Weighted cluster bounds for the site-dependent Hubbard model on a chain with four-rings, hexagons and four sites per cell at n = 5/4

Spin-½ electrons move on an infinite one-dimensional lattice with sites A, B, C and D in each cell. Each cell's bonds, with the far end's cell offset in brackets, are of six types:
  α: A–D
  β: B–C
  γ: B–D
  δ: A–C(1)
  ζ: C–A(1)
  θ: D–B(1)
Each site has three bonds.

  H = −Σ_bonds t T_ij + Σ_sites U d_i,

with T_ij = Σ_σ (c†_iσ c_jσ + h.c.), n_i = n_i↑ + n_i↓ and d_i = n_i↑ n_i↓. Here t = 1; U = 0 on A and B; U = 12 on C and D. There are n = 5/4 electrons per site, or 5 per cell, and e is the ground-state energy per site. How well do clusters of 2 to 7 sites, and stars, bound e from below?

Bounds are rounded outwards (lower ones down, upper ones up), and levels are rounded down unless marked “about”. Unless stated otherwise, gaps and percentages come from the printed numbers.

Single bonds. Sharing each site's terms equally among its bonds writes H − μ Σ n_i, with μ = 4.1, as a sum of two-site operators h.
  α, 1 per cell (1 = A, 2 = D): h = −T_12 + 4 d_2 − (41/30)(n_1 + n_2). Its lowest level, with two electrons, is −4.3373.
  β, 1 per cell (1 = B, 2 = C): the same h as α.
  γ, 1 per cell (1 = B, 2 = D): the same h as α.
  δ, 1 per cell (1 = A, 2 = C): the same h as α.
  ζ, 1 per cell (1 = C, 2 = A): h = −T_12 + 4 d_1 − (41/30)(n_1 + n_2). Its lowest level, with two electrons, is −4.3373.
  θ, 1 per cell (1 = D, 2 = B): the same h as ζ.
A cell has ⟨Σ n_i⟩ = 5, so e ≥ [−4.3373 − 4.3373 − 4.3373 − 4.3373 − 4.3373 − 4.3373 + 4.1 × 5]/4 ≥ −1.3810.

Stars. Give each site its own terms, with μ = 1.5, and half of each of its bonds. Its neighbours then enter through a single orbital 2, with hopping ½√(Σt²).
  A: Σt² = 3 × 1², so h = −√0.75 T_12 − 1.5 n_1, with lowest level −1.5 − 0.5√21 ≥ −3.7913 at N = 2.
  B: Σt² = 3 × 1², so h = −√0.75 T_12 − 1.5 n_1, with lowest level −1.5 − 0.5√21 ≥ −3.7913 at N = 2.
  C: Σt² = 3 × 1², so h = −√0.75 T_12 + 12 d_1 − 1.5 n_1, with lowest level −2.2884 at N = 2.
  D: Σt² = 3 × 1², so h = −√0.75 T_12 + 12 d_1 − 1.5 n_1, with lowest level −2.2884 at N = 2.
So e ≥ [−3.7913 − 3.7913 − 2.2884 − 2.2884 + 1.5 × 5]/4 ≥ −1.1649.

Upper bounds come from trial states. Uncorrelated sites, filled at random so as to minimize just the on-site terms, have energy 0. A Hartree–Fock state (local spins up to 0.35, a net spin of 0.12 per site) gives e ≤ −0.7340. Matrix-product states of bond dimension 16, 40 and 100 give e ≤ −0.7992, −0.8206 and −0.8262, the last with Sᶻ = 1/2 per cell. A gap is the distance from a lower bound to −0.8262, relative to the energy 0.8262 gained over the uncorrelated sites.

Anderson's clusters. Averaging a ground state over the lattice's symmetries keeps its energy and gives equivalent terms equal means. So if a cluster operator h has the same total coefficient, for each type of term, as one cell of H − μ Σ n_i, then 4e − 5μ = ⟨h⟩, which is at least the lowest level λ of h over all sectors of particle number and Sᶻ. Each bound has its own best μ, and a cluster's means refer to a mixture of the lowest states of h with the right density. Several clusters (I, II, …) may share h, and then their λ add. In equal sharing, each of them counts once for every symmetric copy that it has per cell. The table gives the lower bound on e when each total is shared equally, and when the shares are optimized. Sites are named by position, so B1 is site B of cell 1.
row | sites | shape | bonds | largest sector | equal weights | optimized | gap | seconds
(a) | A0 B0 D0; D0 B1 C1; A0 C1 A2 | path; path; path | 1α 1γ; 1β 1θ; 1δ 1ζ | 9 | −1.3564 | −1.2549 | 52% | 0.2
(b) | A0 D0 B1 C1; B0 C0 D0 A1; A0 B0 D0 B1 | 4-ring; path; star | 1α 1β 1δ 1θ; 1β 1γ 1ζ; 1α 1γ 1θ | 36 | −1.2545 | −1.1464 | 39% | 0.4
(c) | A0 B0 D0 B1 C1; B0 C0 D0 A1 D1; A0 B1 C1 A2 C3 | 4-ring, one dangling site; path; tree | 1α 1β 1γ 1δ 1θ; 1α 1β 1γ 1ζ; 1β 2δ 1ζ | 100 | −1.2298 | −1.0492 | 27% | 1
(d) | A0 B0 D0 B1 C1; D0 B1 C1 D1 A2; A0 C1 A2 D2 C3 | 4-ring, one dangling site; tree; tree | 1α 1β 1γ 1δ 1θ; 1β 1γ 1ζ 1θ; 1α 2δ 1ζ | 100 | −1.1461 | −1.0186 | 23% | 0.8
(e) | A0 D0 B1 C1 D1 A2; C0 A1 B1 D1 B2 C2 | 4-ring, two dangling sites; 4-ring, two dangling sites | 1α 1β 1γ 1δ 1ζ 1θ; 1α 1β 1γ 1δ 1ζ 1θ | 400 | −1.0175 | −0.9422 | 14% | 1
(f) | A0 B0 D0 B1 C1 D1 A2; C0 A1 B1 C1 D1 B2 C2 | 4-ring, three dangling sites; 4-ring, three dangling sites | 1α 1β 2γ 1δ 1ζ 1θ; 1α 2β 1γ 1δ 1ζ 1θ | 1225 | −1.0550 | −0.9316 | 13% | 5
(g) | A0 B0 D0 B1 C1 D1 A2; C0 A1 B1 D1 B2 C2 D2 | 4-ring, three dangling sites; 4-ring, three dangling sites | 1α 1β 2γ 1δ 1ζ 1θ; 1α 1β 2γ 1δ 1ζ 1θ | 1225 | −1.0615 | −0.9139 | 11% | 5
With equal weights (f) and (g) each lose to some smaller cluster. Optimized, (e) with 6 sites beats every equal-weight row.

Number the sites as listed, from 1. Row (a) has bonds α 13, γ 23 in I, β 23, θ 12 in II and δ 12, ζ 23 in III. Its optimized weights, at μ = 4.01, round to
  h on I = −T_13 − T_23 + 8.83 d_3 − 1.29 n_1 − 1.49 n_2 − 3.08 n_3.
  h on II = −T_23 − T_12 + 3.05 d_3 + 3.17 d_1 − 2.52 n_2 − 0.88 n_3 − 0.93 n_1.
  h on III = −T_12 − T_23 + 8.95 d_2 − 1.36 n_1 − 1.36 n_3 − 3.13 n_2.
With 0, 1, 2, … electrons the lowest levels are about 0.00, −3.88, −6.14, −7.52, −8.907, −8.910, −2.89 on I; 0.00, −3.34, −6.62, −7.321, −7.322, −5.04, −2.44 on II; 0.00, −3.91, −6.12, −7.48, −8.840, −8.839, −2.75 on III. The proved minima give e ≥ [−8.9100 − 7.3223 − 8.8404 + 4.01 × 5]/4 ≥ −1.2557. A separate certificate, not shown, has less rounded coefficients, and its own minima over all particle numbers give −1.2549.

Row (b) has bonds α 12, β 34, δ 14, θ 23 in I, β 12, γ 13, ζ 24 in II and α 13, γ 23, θ 34 in III. In its certificate, at μ = 2.83, h is the sum over rows of the coefficient times the average of the operators.
operators | equal share | mean at equal shares (uncertified) | optimized coefficient, rounded
T_ij on α bonds, total −1:
  I: T_12 | 1/2 | 0.61 | −0.99
  III: T_13 | 1/2 | 0.85 | −0.01
T_ij on β bonds, total −1:
  I: T_34 | 1/2 | 0.77 | −0.52
  II: T_12 | 1/2 | 0.92 | −0.48
T_ij on γ bonds, total −1:
  II: T_13 | 1/2 | 0.39 | −0.98
  III: T_23 | 1/2 | 1.07 | −0.02
T_ij on θ bonds, total −1:
  I: T_23 | 1/2 | 0.62 | −0.99
  III: T_34 | 1/2 | 1.07 | −0.01
d_i on C, total 12:
  I: d_4 | 1/2 | 0.03 | 4.98
  II: d_2 | 1/2 | 0.03 | 7.02
d_i on D, total 12:
  I: d_2 | 1/3 | 0.02 | 7.49
  II: d_3 | 1/3 | 0.02 | 4.31
  III: d_3 | 1/3 | 0.03 | 0.2
n_i on A, total −2.83:
  I: n_1 | 1/3 | 1.56 | −1.76
  II: n_4 | 1/3 | 1.54 | −1.07
  III: n_1 | 1/3 | 1.85 | 0
n_i on B, total −2.83:
  I: n_3 | 1/4 | 1.76 | −1.29
  II: n_1 | 1/4 | 1.75 | −1.53
  III: n_2 | 1/4 | 1.75 | −0.01
  III: n_4 | 1/4 | 1.75 | 0
n_i on C, total −2.83:
  I: n_4 | 1/2 | 0.79 | −1.18
  II: n_2 | 1/2 | 0.72 | −1.65
n_i on D, total −2.83:
  I: n_2 | 1/3 | 0.89 | −1.9
  II: n_3 | 1/3 | 0.99 | −0.89
  III: n_3 | 1/3 | 0.65 | −0.04
The terms that leave no choice add −T_14 on I; −T_24 on II.
The levels are about 0.00, −3.42, −6.45, −8.01, −9.54, −10.233, −9.72, −5.67, 0.21 on I; 0.00, −2.66, −5.05, −6.84, −8.411, −8.423, −8.12, −4.51, 1.05 on II; 0.00, −0.053, −0.074, −0.078, −0.081, −0.081, −0.081, −0.064, 0.10 on III. The proved minima give e ≥ [−10.2326 − 8.4228 − 0.0806 + 2.83 × 5]/4 = −1.1465. A separate certificate with less rounded coefficients gives −1.1464. Equal weights let ⟨T_23⟩ in III exceed ⟨T_13⟩ in II by 0.68, and the optimum brings both to about 0.97.

Reweighting (b) gains 0.1081, or 25% of its gap at equal weights. By the unrounded bounds of separate runs, reweighting only n_i gives 52% of that gain, only T_ij gives 40% and only d_i gives 2%. Reweighting all but n_i gives 41%, all but T_ij gives 73% and all but d_i gives 91%.

The gap 0.3202 of (b) splits among the terms of H by the difference of their uncertified means:
term | coefficient per site | mean in the bound | in the best trial state | part of the gap
T_ij on α bonds | −0.25 | 0.8255 | 0.6612 | 0.0411
T_ij on β bonds | −0.25 | 0.6370 | 0.6526 | −0.0039
T_ij on γ bonds | −0.25 | 0.9687 | 0.5440 | 0.1062
T_ij on δ bonds | −0.25 | 0.8702 | 0.6484 | 0.0555
T_ij on ζ bonds | −0.25 | 1.0074 | 0.5245 | 0.1207
T_ij on θ bonds | −0.25 | 0.9180 | 0.6586 | 0.0649
d_i on C | 3 | 0.0252 | 0.0160 | −0.0276
d_i on D | 3 | 0.0282 | 0.0160 | −0.0366
These approximate parts add up to 0.3203.

Result: −0.9139 ≤ e ≤ −0.8262, a gap of 11%. The lower bound comes from row (g), by a separate certificate that is not shown. The best mean-field energy found, −0.7340, is too high by 0.0922 to 0.1799.